Bounding an observable with 2-RDM conditions: 7 electrons in 7 orbitals of CH₂=CHCH₂···H···F with H1 1.21 Å from C2 and 1.33 Å from F

The reacting complex CH₂=CHCH₂···H···F, with H1 1.21 Å from C2 and 1.33 Å from F, in a straight line. Bond lengths in Å: C2–C3 1.49; C3–C4 1.32. We keep 7 electrons in 7 localized ROHF/6-31G* orbitals of the doublet, and freeze the other 26. Filled in the mean field: 1 = σ(C2–H1–F), 2 = σ(C2–C3), 3 = π(C3–C4). Half filled: 4 = sp(C2) + p(F). Empty: 5 = π*(C3–C4), 6 = σ*(H1–C2), 7 = σ*(C2–C3).

H = Σ h_pq E_pq + ½ Σ (pq|rs)(E_pq E_rs − δ_qr E_ps), where E_pq = a_p†a_q + b_p†b_q, and a and b annihilate up and down electrons. Our bounds are for this finite model, defined by these rounded integrals, with h_pq = h_qp, (pq|rs) = (qp|rs) = (rs|pq) and all others zero. Repulsion integrals under 15 were replaced by their mean field. All energies are in millihartree.
h11 = −2806, h22 = −3150, h33 = −2129, h44 = −2194, h55 = −1892, h66 = −1986, h77 = −2157, h12 = −122, h13 = −61, h14 = −114, h15 = 1, h16 = 85, h17 = −51, h23 = −3, h24 = −8, h26 = 49, h27 = −30, h34 = −71, h35 = −300, h36 = 46, h45 = 43, h46 = 150, h47 = −2, h56 = 24
(11|11) = 599, (11|22) = 369, (11|33) = 209, (11|44) = 417, (11|55) = 219, (11|66) = 594, (11|77) = 373, (22|22) = 715, (22|33) = 366, (22|44) = 232, (22|55) = 401, (22|66) = 399, (22|77) = 645, (33|33) = 451, (33|44) = 164, (33|55) = 463, (33|66) = 217, (33|77) = 367, (44|44) = 758, (44|55) = 164, (44|66) = 405, (44|77) = 231, (55|55) = 502, (55|66) = 227, (55|77) = 405, (66|66) = 627, (66|77) = 407, (77|77) = 636
(14|14) = 106, (16|16) = 139, (17|17) = 15, (23|23) = 17, (25|25) = 21, (26|26) = 16, (27|27) = 151, (35|35) = 133, (46|46) = 57, (57|57) = 21, (67|67) = 19
(11|12) = 21, (11|14) = 61, (11|15) = −32, (11|16) = 50, (11|26) = −24, (11|27) = 73, (11|34) = 21, (11|35) = 39, (11|36) = −23, (11|45) = −21, (22|12) = 15, (22|13) = 24, (22|14) = 78, (22|16) = −74, (22|17) = 26, (22|24) = −21, (22|35) = 109, (22|46) = −64, (22|56) = 15, (33|14) = 27, (33|15) = 16, (33|16) = −19, (33|27) = −73, (33|34) = −28, (33|46) = −23, (44|13) = −21, (44|14) = −157, (44|16) = 17, (44|24) = 29, (44|27) = 29, (44|34) = 56, (44|35) = 21, (44|45) = −19, (44|46) = 116, (55|14) = 32, (55|15) = 17, (55|16) = −22, (55|27) = −88, (55|34) = −28, (55|46) = −26, (66|12) = 16, (66|14) = 63, (66|15) = −32, (66|16) = 47, (66|26) = −20, (66|27) = 89, (66|34) = 20, (66|35) = 40, (66|36) = −25, (66|45) = −21, (66|46) = −24, (77|13) = 21, (77|14) = 81, (77|16) = −78, (77|17) = 18, (77|24) = −19, (77|35) = 107, (77|46) = −67, (77|56) = 18
(14|16) = −23, (14|27) = 26, (14|34) = −17, (14|46) = −66, (15|27) = −16, (16|27) = −32, (16|46) = 39, (23|25) = 18, (23|57) = −17, (25|57) = −20, (26|67) = 16, (27|35) = −39, (27|46) = −23, (37|57) = 15

We want two-sided bounds on A = s4, the probability that orbital 4 is singly occupied, in the lowest doublet. Which conditions matter for it? The variational 2-RDM (two-electron reduced density matrix) lower bound, or bootstrap, is a semidefinite program. Its unknowns are the one- and two-body moments (expectation values), and it minimizes ⟨H⟩ under conditions that the true state meets. The moments that it finds, the minimizer, need not be those of any state. They can be taken real, and averaged over spin rotations. For an open shell, averaging over rotations makes the program smaller but the bound weaker. We start with the sum rules ⟨N⟩ = 7, ⟨E_pq N⟩ = 7⟨E_pq⟩ and ⟨S²⟩ = ¾, and with ⟨O†O⟩ ≥ 0 for every O that removes two electrons (the P condition), adds two (Q) or moves one (G). To bound A, we minimize ⟨A⟩ or ⟨−A⟩ instead, with the ceiling ⟨H⟩ ≤ −11400.25, which is just above the energy of multireference CISD (up to two electrons moved from 2221000 or 2201200). We build several such CI states with the help of the exact eigenvector, and pick one with a small error. At each step we try further conditions, going on to larger ones, up to a limit, if none gains much. We shortlist them by their results, and from that list keep the cheapest that narrows the range at least two thirds as much as the best. Tables also give the gain in the energy bound.

For orbital 1, say, α1 = a1†a1, β1 = b1†b1, α1′ = 1 − α1, n1 = E11, m1 = 2 − n1, q1 = n1 − 1, S1 is its spin, and z1, s1 and d1 project on zero, single and double occupation. A configuration lists the number of electrons in each orbital. We compare with a trial state, here the lowest doublet eigenvector, at −11400.779. Its main configurations, with their weights rounded down, are 2221000 93.8%, 2201200 3.1%, 1221010 1.0%, 0221020 0.62%, 2021002 0.53%, 2111101 0.15%. Numbers are computed in floating point unless they are called proved. Proved bounds are rounded outwards. Unproved energies and gains can be off by 1 in their last digit, as we round them so that they add up. Working uses the printed numbers, an expectation value given without working uses the unrounded moments, and a 0 may be a small number rounded.

The trial state has ⟨A⟩ = 0.9962. Adding λA to H, made Hermitian, would change its energy by λ⟨A⟩ − ½χλ² to second order, with χ = 0.0138 per hartree. So actual states with a small extra energy g can shift ⟨A⟩ by about √(2χg). P, Q and G bound the energy by −11409.472, which is g = 9.222 below the ceiling, and that suggests a range of ±0.0160. Diagonalizing H + λA for all λ shows that actual doublet states within that g shift it by −0.0497 and +0.0038 at most.

Step 1. The range is 0.9036 to 1.0000, a width of 0.0964. We always look at the end that is further from the trial state's value. Here that is the lower end, the minimizer of ⟨A⟩. We show a few of the moments, rounded, in units of 10⁻⁴. We mostly pick ones that differ a lot from the trial state's, or that A or a test below depends on.
moment | meaning | trial state | minimizer
d6 | σ*(H1–C2) doubly occupied | 72 | 163
q4 | excess electrons in orbital 4 | 4 | 608
s4 | orbital 4 singly occupied | 9962 | 9036
m1n6 | holes in σ(C2–H1–F) times electrons in σ*(H1–C2) | 392 | 719
m1q4 | holes in σ(C2–H1–F) times excess electrons in orbital 4 | 14 | 271
E41 | an electron from σ(C2–H1–F) to orbital 4 | −401 | −962
E64 | an electron from orbital 4 to σ*(H1–C2) | −352 | −839
Against the trial state, the minimizer changes the terms of H that move no electrons by +59.08. Among the others, it saves most on moving an electron from orbital 4 to σ*(H1–C2) (−14.11), then a pair from σ(C2–H1–F) to σ*(H1–C2) (−7.76), then an electron from σ(C2–H1–F) to orbital 4 (−6.92).

In the first two steps we search separately for broken equations ⟨[H, E_pq]⟩ = 0, and may reserve a numbered test for one of them, even if other kinds of test promise more. To find the other numbered tests, we scan thousands of simple inequalities at the minimizer, and pick a few that it breaks, favouring short ones with a large estimated gain.

(1) An eigenstate's energy doesn't change to first order when σ(C2–H1–F) is rotated into orbital 4, so ⟨[H, E41]⟩ = 0. We write out the commutator's largest terms, with the moments as plain numbers, and add the others last.
⟨[H, E41]⟩ = ⟨157 − 157 s4 + 278 E41 + 139 E41E64 + 129 E41n4 − 157 q4 + 39 E61² + …⟩ = 157 − 157(0.9036) + 278(−0.0962) + 139(0.1588) + 129(−0.0763) − 157(0.0608) + 39(−0.2159) + 8.17 ≈ −9.17, which is impossible.

(2) An odd number of electrons in σ(C2–H1–F), orbital 4 and σ*(H1–C2) leaves a net spin. With Y = m1 − q4 − n6 and T = S1 + S4 + S6, Y + 2Tz is odd, so its square is at least 1, and averaging over rotations gives 3Y² + 4T² ≥ 3.
⟨Y²⟩ = ⟨1 + m1 + n6 + 2 z1 − s4 + 2 d6 − 2 m1q4 − 2 m1n6 + 2 q4n6⟩ = 10000 + 584 + 445 + 2(181) − 9036 + 2(163) − 2(271) − 2(719) + 2(−108) = 485
⟨T²⟩ = ⟨¾ s1 + ¾ s4 + ¾ s6 + 2 S1·S4 + 2 S1·S6 + 2 S4·S6⟩ = ¾(223) + ¾(9036) + ¾(119) + 2(−127) + 2(16) + 2(−198) = 6415.5
⟨3Y² + 4T² − 3⟩ = 3(485) + 4(6415.5) − 30000 = −2883, which is impossible. The trial state gives 40.

(3) W = 2 S4·S6 − S6·S7 vanishes unless σ*(H1–C2) has an unpaired electron. If only orbital 4 has one too, W ≥ −3/2, and if only 7 has, W ≥ −¼. If both have, W is ¼ in the quartet and −¼ ± ½√7 in the doublets. So, rounding down, W ≥ −(13/8) s6.
⟨(13/8) s6 + 2 S4·S6 − S6·S7⟩ = (13/8)(119) + 2(−198) − 4 ≈ −207, which is impossible. The trial state gives 91.

Erdahl's T2 condition is ⟨O†O + OO†⟩ ≥ 0 for any sum O of products of a creator followed by two annihilators. The three-body terms cancel. T2′ extends T2 by letting each of its two squares add its own single annihilators, on any of the same orbitals, to O. Braces limit O to some orbitals. Three sets in braces give the orbitals for each of O's three factors. We can ask that a few orbitals have a positive reduced density matrix, with only the electron numbers and spins that the other orbitals can complete. Its higher moments are new unknowns, shared with any other condition on those orbitals. The Brillouin conditions are ⟨[H, E_pq]⟩ = 0, which holds in any eigenstate.
A condition's cost is its number of Lagrange multipliers: one for an equation or inequality, and r(r + 1)/2 for each spin block with r rows, which makes 3724 for P, Q and G.
To search for good orbitals for a type of condition, we estimate the gains of many choices for the end that we look at, solve with up to three of the most promising, and list the best for that end. Other candidates may just take the orbitals of a numbered test. In all we solve with 11 conditions, and list 9.
condition | cost | energy gain | least ⟨A⟩ | greatest ⟨A⟩ | width
(2) alone | 1 | 2.139 | 0.9333 | 1.0000 | 0.0667
(1) alone | 1 | 0.000 | 0.9042 | 1.0000 | 0.0958
(3) alone | 1 | 0.841 | 0.9095 | 1.0000 | 0.0905
Brillouin conditions | 21 | 0.000 | 0.9044 | 1.0000 | 0.0956
T2 on {4,6} | 39 | 1.096 | 0.9135 | 1.0000 | 0.0865
T2′ on {6}†{4}{1,6} | 58 | 1.358 | 0.9159 | 1.0000 | 0.0841
density matrix of {1,4,6} | 105 | 4.090 | 0.9528 | 1.0000 | 0.0472
(3) for every choice of orbitals | 210 | 1.478 | 0.9124 | 1.0000 | 0.0876
density matrices of {1,4,6} and {4,5,6} | 210 | 4.349 | 0.9544 | 1.0000 | 0.0456
The Brillouin conditions close 0% of the energy gap, and 1% of the range. We keep the density matrix of {1,4,6}.

Step 2. We look at the lower end, the minimizer of ⟨A⟩.
moment | meaning | trial state | minimizer
q4 | excess electrons in orbital 4 | 4 | 335
s4 | orbital 4 singly occupied | 9962 | 9528
m3q4 | holes in π(C3–C4) times excess electrons in orbital 4 | 1 | 317
S4·S5 | spin correlation of orbital 4 and π*(C3–C4) | 0 | 91
E64 | an electron from orbital 4 to σ*(H1–C2) | −352 | −768

(4) The spin of orbital 4 can couple to π*(C3–C4) only while that holds one electron, and S4·S5 is −¾ in a singlet and ¼ in a triplet. So S4·S5 ≤ ¼ s5.
⟨¼ s5 − S4·S5⟩ = ¼(51) − 91 ≈ −78, which is impossible. The trial state gives 5.6.

(5) An odd number of electrons in π(C3–C4), orbital 4 and π*(C3–C4) leaves a net spin. With Y = m3 − q4 − n5 and T = S3 + S4 − S5, Y + 2Tz is odd, so 3Y² + 4T² ≥ 3.
⟨Y²⟩ = ⟨1 + m3 + n5 + 2 z3 − s4 + 2 d5 − 2 m3q4 − 2 m3n5 + 2 q4n5⟩ = 10000 + 1030 + 819 + 2(402) − 9528 + 2(384) − 2(317) − 2(1591) + 2(86) = 249
⟨T²⟩ = ⟨¾ s3 + ¾ s4 + ¾ s5 + 2 S3·S4 − 2 S3·S5 − 2 S4·S5⟩ = ¾(226) + ¾(9528) + ¾(51) + 2(−171) − 2(−3) − 2(91) ≈ 6836
⟨3Y² + 4T² − 3⟩ = 3(249) + 4(6836) − 30000 = −1909, which is impossible. The trial state gives 242.

T1 is like T2, but for products of three annihilators.
We solve with 14 conditions, and list 7.
condition | cost | energy gain | least ⟨A⟩ | greatest ⟨A⟩ | width
(4) alone | 1 | 0.158 | 0.9533 | 1.0000 | 0.0467
Brillouin conditions | 21 | 0.080 | 0.9557 | 0.9999 | 0.0442
T2 on {4,5} | 39 | 0.208 | 0.9537 | 1.0000 | 0.0463
(4) for every choice of orbitals | 42 | 0.244 | 0.9536 | 1.0000 | 0.0464
density matrix of {3,4,5} | 105 | 0.429 | 0.9587 | 1.0000 | 0.0413
T1 on {1,3,4,5} | 220 | 0.548 | 0.9597 | 1.0000 | 0.0403
T2 on {1,3,4,5,6}†{5}{3,4} | 265 | 0.325 | 0.9551 | 1.0000 | 0.0449
We keep the density matrix of {3,4,5}.

Step 3. We look at the lower end, the minimizer of ⟨A⟩.
moment | meaning | trial state | minimizer
q4 | excess electrons in orbital 4 | 4 | 312
s4 | orbital 4 singly occupied | 9962 | 9587
S4·S7 | spin correlation of orbital 4 and σ*(C2–C3) | 0 | 34
E42 | an electron from σ(C2–C3) to orbital 4 | 97 | 364
E64 | an electron from orbital 4 to σ*(H1–C2) | −352 | −770

(6) This tests the amplitude for moving an electron from σ(C2–C3) to orbital 4 with the T1 operators u = a2b4a7, v = a4b4a7 and w = b2a4a7, writing (u,v) for ⟨u†v + vu†⟩.
(u,u) = ⟨α2β4α7 + α2′β4′α7′⟩ = ⟨¼ m2 + ¼ n7 − ¼ m2q4 − ¼ m2n7 + ¼ q4n7 − ⅓ S2·S4 + ⅓ S2·S7 − ⅓ S4·S7⟩ = ¼(230) + ¼(187) − ¼(58) − ¼(324) + ¼(−5) − ⅓(−36) + ⅓(−35) − ⅓(34) = −3.5, which is already impossible
(v,v) = ⟨α4β4α7 + α4′β4′α7′⟩ = ⟨½ − ½ q4 − ½ s4 + ½ q4n7⟩ = 5000 − ½(312) − ½(9587) + ½(−5) = 48
(w,w) = ⟨β2α4α7 + β2′α4′α7′⟩ = ⟨¼ m2 + ¼ n7 − ¼ m2q4 − ¼ m2n7 + ¼ q4n7 − ⅓ S2·S4 − ⅓ S2·S7 + ⅓ S4·S7⟩ = ¼(230) + ¼(187) − ¼(58) − ¼(324) + ¼(−5) − ⅓(−36) − ⅓(−35) + ⅓(34) = 42.5
(u,v) = ⟨−a4†a2 + a4†a2β4 + a4†a2α7⟩ = ⟨−½ E42 + ½ E42n4 + ⅙ E42n7 − ⅙ E72E47⟩ = −½(364) + ½(286) + ⅙(16) − ⅙(−8) = −35
(u,w) = ⟨−a2†b4†b2a4⟩ = ⟨⅔ S2·S4⟩ = ⅔(−36) = −24
(v,w) = ⟨b4†b2 − b4†b2α4 − b4†b2α7⟩ = ⟨½ E42 − ½ E42n4 − ⅓ E42n7 − ⅙ E72E47⟩ = ½(364) − ½(286) − ⅓(16) − ⅙(−8) = 35
For O = 6u + 2v + w, (O,O) = 36(−3.5) + 4(48) + 42.5 + 24(−35) + 12(−24) + 4(35) = −879.5, which is impossible. The trial state gives 104.

(7) W = S2·S7 − S4·S7 vanishes unless σ*(C2–C3) has an unpaired electron. If only orbital 2 has one too, W ≥ −¾, and if only 4 has, W ≥ −¼. If both have, W is 0 in the quartet and ±½√3 in the doublets. So, rounding down, W ≥ −⅞ s7.
⟨⅞ s7 + S2·S7 − S4·S7⟩ = ⅞(47) + (−35) − 34 ≈ −27.9, which is impossible. The trial state gives 4.6.

Doublet or quartet limits O to that spin.
We solve with 36 conditions, and list 10. From a long list like this one we also drop some at random, but never the best of all for that end.
condition | cost | energy gain | least ⟨A⟩ | greatest ⟨A⟩ | width
Brillouin conditions | 21 | 0.094 | 0.9627 | 0.9998 | 0.0371
T1 on {2,4,7} | 37 | 0.158 | 0.9600 | 1.0000 | 0.0400
density matrix of {2,4,7} | 105 | 0.184 | 0.9602 | 1.0000 | 0.0398
(6) for every choice of orbitals | 210 | 0.094 | 0.9595 | 1.0000 | 0.0405
(7) for every choice of orbitals | 210 | 0.067 | 0.9590 | 1.0000 | 0.0410
quartet T2 on {3,4,5,7}†{2,5,7}{3,5,7} | 300 | 0.342 | 0.9603 | 1.0000 | 0.0397
quartet T2 on {1,3,5,6}†{1,4,5,6}{3,4,5,6} | 820 | 0.248 | 0.9607 | 1.0000 | 0.0393
T1 on {1,3,4,5,6} | 875 | 0.805 | 0.9660 | 1.0000 | 0.0340
quartet T2 on {1,2,3,4,5,6,7}†{1,4,5,6}{3,4,5,6} | 2485 | 0.567 | 0.9633 | 1.0000 | 0.0367
T1 on {1,2,3,4,5,6} | 2695 | 1.498 | 0.9702 | 1.0000 | 0.0298
We keep T1 on {1,2,3,4,5,6}.

Step 4. We look at the lower end, the minimizer of ⟨A⟩.
moment | meaning | trial state | minimizer
d7 | σ*(C2–C3) doubly occupied | 57 | 70
q4 | excess electrons in orbital 4 | 4 | 222
s4 | orbital 4 singly occupied | 9962 | 9702
E64 | an electron from orbital 4 to σ*(H1–C2) | −352 | −694
E32E75 | electrons from σ(C2–C3) to π(C3–C4) and from π*(C3–C4) to σ*(C2–C3) | 128 | 262

(8) This tests the amplitude for moving two electrons from σ(C2–C3) and π*(C3–C4) to π(C3–C4) and σ*(C2–C3) with the T2 operators u = b7†a2a7 and v = b5†a3a7.
(u,u) = ⟨α2α7β7′ + α2′α7′β7⟩ = ⟨½ n7 − d7 + ⅔ S2·S7⟩ = ½(178) − 70 + ⅔(−30) = −1, which is already impossible
(v,v) = ⟨α3β5′α7 + α3′β5α7′⟩ = ⟨½ n7 + ¼ m3n5 − ¼ m3n7 − ¼ n5n7 + ⅓ S3·S5 + ⅓ S3·S7 + ⅓ S5·S7⟩ = ½(178) + ¼(1446) − ¼(133) − ¼(105) + ⅓(−4) + ⅓(9) + ⅓(−9) ≈ 390
(u,v) = ⟨−a3†b7†b5a2⟩ = ⟨−⅓ E32E75 − ⅙ E72E35⟩ = −⅓(262) − ⅙(−202) ≈ −54
For O = 10u + v, (O,O) = 100(−1) + 390 + 20(−54) = −790, which is impossible. The trial state gives 229.

(9) W = 3 S2·S7 − S4·S7 vanishes unless σ*(C2–C3) has an unpaired electron. If only orbital 2 has one too, W ≥ −9/4, and if only 4 has, W ≥ −¼. If both have, W is ½ in the quartet and −½ ± ½√13 in the doublets. So, rounding down, W ≥ −(19/8) s7.
⟨(19/8) s7 + 3 S2·S7 − S4·S7⟩ = (19/8)(38) + 3(−30) − 25 = −24.75, which is impossible. The trial state gives 5.8.

We solve with 28 conditions, and list 10.
condition | cost | energy gain | least ⟨A⟩ | greatest ⟨A⟩ | width
(8) alone | 1 | 0.112 | 0.9709 | 1.0000 | 0.0291
Brillouin conditions | 21 | 0.012 | 0.9739 | 0.9995 | 0.0256
T2 on {5,7}†{7}{2,3} | 46 | 0.119 | 0.9709 | 1.0000 | 0.0291
density matrix of {2,4,7} | 105 | 0.063 | 0.9707 | 1.0000 | 0.0293
quartet T1 | 630 | 0.098 | 0.9713 | 1.0000 | 0.0287
T1 on {1,2,3,5,7} | 875 | 0.716 | 0.9742 | 0.9999 | 0.0257
T1 on {2,7}{2,3,5,6,7}{1,3,4,5,6,7} | 2356 | 0.930 | 0.9765 | 0.9999 | 0.0234
T1 on {1,2,3,4,5,7} | 2695 | 0.883 | 0.9758 | 0.9999 | 0.0241
quartet T2 on {1,2,3,5,6,7} | 4095 | 0.677 | 0.9740 | 0.9999 | 0.0259
all of T1 | 6958 | 1.226 | 0.9787 | 0.9998 | 0.0211
We keep T1 on {2,7}{2,3,5,6,7}{1,3,4,5,6,7}.

Step 5. We look at the lower end, the minimizer of ⟨A⟩. The unit is now 10⁻⁵.
moment | meaning | trial state | minimizer
d7 | σ*(C2–C3) doubly occupied | 575 | 627
q4 | excess electrons in orbital 4 | 37 | 1669
s4 | orbital 4 singly occupied | 99624 | 97651
S2·S7 | spin correlation of σ(C2–C3) and σ*(C2–C3) | −224 | −330
E64 | an electron from orbital 4 to σ*(H1–C2) | −3516 | −6486

(10) The spin of σ(C2–C3) can couple to σ*(C2–C3) only while that holds one electron. So S2·S7 ≥ −¾ s7.
⟨¾ s7 + S2·S7⟩ = ¾(423) + (−330) = −12.75, which is impossible. The trial state gives 6.

We solve with 33 conditions, and list 10.
condition | cost | energy gain | least ⟨A⟩ | greatest ⟨A⟩ | width
density matrix of {2,7} | 15 | 0.003 | 0.9765 | 0.9999 | 0.0234
Brillouin conditions | 21 | 0.009 | 0.9798 | 0.9992 | 0.0194
(10) for every choice of orbitals | 42 | 0.003 | 0.9765 | 0.9999 | 0.0234
T1 on {1,7}{1,2,5,6}{2,5,6,7} | 573 | 0.039 | 0.9767 | 0.9999 | 0.0232
density matrix of {1,4,5,6} | 943 | 0.301 | 0.9787 | 0.9998 | 0.0211
quartet T2 on {2,3,5,6,7} | 1275 | 0.045 | 0.9768 | 0.9999 | 0.0231
T2 on {2,3,4,5,6,7}†{3,7}{2,5,7} | 2676 | 0.042 | 0.9768 | 0.9999 | 0.0231
quartet T2 on {1,3,4,5,6,7}†{2,4,5,6,7}{3,4,5,6,7} | 4095 | 0.062 | 0.9770 | 0.9999 | 0.0229
all of T1 | 6958 | 0.296 | 0.9787 | 0.9998 | 0.0211
quartet T2 | 10878 | 0.192 | 0.9779 | 0.9999 | 0.0220
The Brillouin conditions close 1% of the energy gap, but 17% of the range. We keep the Brillouin conditions.

Step 6. We look at the lower end, the minimizer of ⟨A⟩. The unit is now 10⁻⁴.
moment | meaning | trial state | minimizer
d7 | σ*(C2–C3) doubly occupied | 57 | 63
q4 | excess electrons in orbital 4 | 4 | 139
s4 | orbital 4 singly occupied | 9962 | 9798
S2·S7 | spin correlation of σ(C2–C3) and σ*(C2–C3) | −22 | −33
E64 | an electron from orbital 4 to σ*(H1–C2) | −352 | −476

(11) W = 8 S2·S7 + 3 S5·S7 vanishes unless σ*(C2–C3) has an unpaired electron. If only orbital 2 has one too, W ≥ −6, and if only 5 has, W ≥ −9/4. If both have, W is 11/4 in the quartet and −25/4 or ¾ in the doublets. So W ≥ −(25/4) s7.
⟨(25/4) s7 + 8 S2·S7 + 3 S5·S7⟩ = (25/4)(42) + 8(−33) + 3(−6) = −19.5, which is impossible. The trial state gives 4.8.

We solve with 22 conditions, and list 10.
condition | cost | energy gain | least ⟨A⟩ | greatest ⟨A⟩ | width
density matrix of {2,5,7} | 105 | 0.018 | 0.9799 | 0.9992 | 0.0193
(11) for every choice of orbitals | 210 | 0.008 | 0.9798 | 0.9992 | 0.0194
T1 on {1,2,3,5,7} | 875 | 0.052 | 0.9801 | 0.9992 | 0.0191
density matrix of {1,3,4,6} | 943 | 0.196 | 0.9815 | 0.9991 | 0.0176
T1 on {2,7}{1,2,3,5}{1,3,4,5,7} | 1264 | 0.060 | 0.9802 | 0.9992 | 0.0190
T2′ on {1,5,6,7}†{7}{1,2,3,5,6} | 1588 | 0.045 | 0.9801 | 0.9992 | 0.0191
T1 on {1,2,4,5,6,7} | 2695 | 0.137 | 0.9804 | 0.9991 | 0.0187
quartet T2 on {1,2,3,5,6,7}†{1,3,4,5,7}{2,3,4,5,7} | 4095 | 0.070 | 0.9803 | 0.9992 | 0.0189
all of T1 | 6958 | 0.290 | 0.9817 | 0.9991 | 0.0174
T2′ on {3,4,5,6,7}†{5,6,7}{1,2,3,7} | 9925 | 0.070 | 0.9806 | 0.9992 | 0.0186
We keep the density matrix of {1,3,4,6}.

For comparison, we add whole conditions to P, Q and G in place of ours.
condition | cost | energy gap | width | width with the Brillouin conditions too
all of T1 | 6958 | 1.541 | 0.0218 | 0.0182
all of T2′ | 74781 | 0.156 | 0.0113 | 0.0098

For the member of the multiplet with Sz = S, which S₊ annihilates, instead of the average over rotations, P, Q and G alone would cost 10675 and leave an energy gap of 3.038.

For the conditions that we kept, the Lagrange multipliers write A and −A as constants plus terms with nonnegative expectation values (sum-of-squares certificates, too long to print). Rounding them and the trial state, checking in exact arithmetic and rounding the result outwards proves 0.9815 ≤ ⟨A⟩ ≤ 0.9992.